Borromean windows of AABB and its parts, in two-Yukawa wells

Particles move in the three-dimensional continuum at zero total momentum, with H = Σkᵢpᵢ² + gΣxᵢⱼ v(rᵢⱼ), p = −i∇ and v(r) = 2 exp(−3r)/r − exp(−r)/r. Here k = ħ²/2m is 1/3 for A and 1 for B, and x is 0 for AA, 1 for AB and 0 for BB. Like particles are bosons. For AAB, ABB and AABB, numbered as written, bound the critical g above which H has negative spectrum. Which can be bound while none of their parts is?

Bounds are rounded outwards (lower ones down, upper ones up), which can only narrow a proved window. The table's ratios come from the printed bounds, and are also rounded outwards.

Counting nodes at zero energy shows that p² + gv first binds at g₀ ∈ [2.9453, 2.9454]. So a pair binds at g₀(kᵢ + kⱼ)/x, which is in [3.927, 3.928] for AB.
If the kinetic energy T is at least Σaᵢⱼpᵢⱼ², with each pᵢⱼ conjugate to rᵢⱼ, then H ≥ 0 for g ≤ g₀ min(a/x). The naive shares (kᵢ + kⱼ)/(number of bodies − 1) drop each pair's overall motion, and Hall and Post's (kᵢ + kⱼ)(mᵢ + mⱼ)/Σm do not. Better still, take a simplex with squared edges Dᵢⱼ, put (Dⱼₗ − Dᵢₗ)/2Dᵢⱼ of each spectator's pₗ into pᵢⱼ, match T whenever pᵢ = −pⱼ and the rest vanish, and tune D until a is nearly proportional to x. Shares and their equations are exact rationals, used unrounded, and decimals of a/x are rounded down. In the other direction, a trial state has negative energy above g = ⟨T⟩/⟨−Σxv⟩.

AAB. For AB, the naive a/x = 2/3 gives 1.963, and Hall and Post's 16/21 gives 2.244. Edges D₁₂ = 23 and D₁₃ = 21 give p₁₂ = (p₁ − p₂)/2 and p₁₃ = (p₁ − p₃)/2 − (1/21)p₂. Matching needs
a₁₂ + 0.5998 a₁₃ ≈ 0.6667
(1/4) a₁₂ + 1.2046 a₁₃ ≈ 1.333
so T ≈ 0.003225 p₁₂² + 1.106 (p₁₃² + p₂₃²). Now a/x ≥ 1.106, and nothing binds up to 3.257.

ABB. For AB, the naive a/x = 2/3 gives 1.963, and Hall and Post's 16/15 gives 3.141. Edges D₁₂ = 35 and D₂₃ = 61 give p₁₂ = (p₁ − p₂)/2 + (13/35)p₃ and p₂₃ = (p₂ − p₃)/2. Matching needs
1.0165 a₁₂ + (1/4) a₂₃ ≈ 1.333
1.5188 a₁₂ + a₂₃ ≈ 2
so T ≈ 1.309 (p₁₂² + p₁₃²) + 0.01260 p₂₃². Now a/x ≥ 1.308, and nothing binds up to 3.852.

AABB. For AB, the naive a/x = 4/9 gives 1.309, and Hall and Post's 2/3 gives 1.963. Edges D₁₂ = 69, D₁₃ = 82 and D₃₄ = 120 give p₁₂ = (p₁ − p₂)/2, p₁₃ = (p₁ − p₃)/2 + (13/164)p₂ + (19/82)p₄ and p₃₄ = (p₃ − p₄)/2. Matching needs
a₁₂ + 0.7081 a₁₃ ≈ 0.6667
(1/4) a₁₂ + 1.4308 a₁₃ + (1/4) a₃₄ ≈ 1.333
2.1416 a₁₃ + a₃₄ ≈ 2
so T ≈ 0.009558 p₁₂² + 0.9280 (p₁₃² + p₁₄² + p₂₃² + p₂₄²) + 0.01253 p₃₄². Now a/x ≥ 0.9280, and nothing binds up to 2.733.

Sums of correlated Gaussians (their number and time in brackets) give upper bounds. A cluster also has negative spectrum once any part of it does, which gives the better upper bound 3.928 for ABB (from AB). The last column is the critical g relative to the g at which one of the cluster's pairs first binds, so it is at most 1.
cluster | critical g ≥ | ≤, small basis | ≤, large basis | ratio
AAB | 3.257 | 3.741 (8, 0.2 s) | 3.707 (32, 1.8 s) | [0.829, 0.944]
ABB | 3.852 | 3.988 (8, 0.2 s) | 3.942 (32, 2.6 s) | [0.980, 1.000]
AABB | 2.733 | 3.351 (10, 0.9 s) | 3.332 (48, 13 s) | [0.695, 0.849]
AAB is bound with no bound part for 3.707 < g ≤ 3.927. For ABB no window below the pair's 3.927 is proved. AABB has negative spectrum before any pair does, but AAB is only excluded up to 3.257, so which of them binds first is undecided.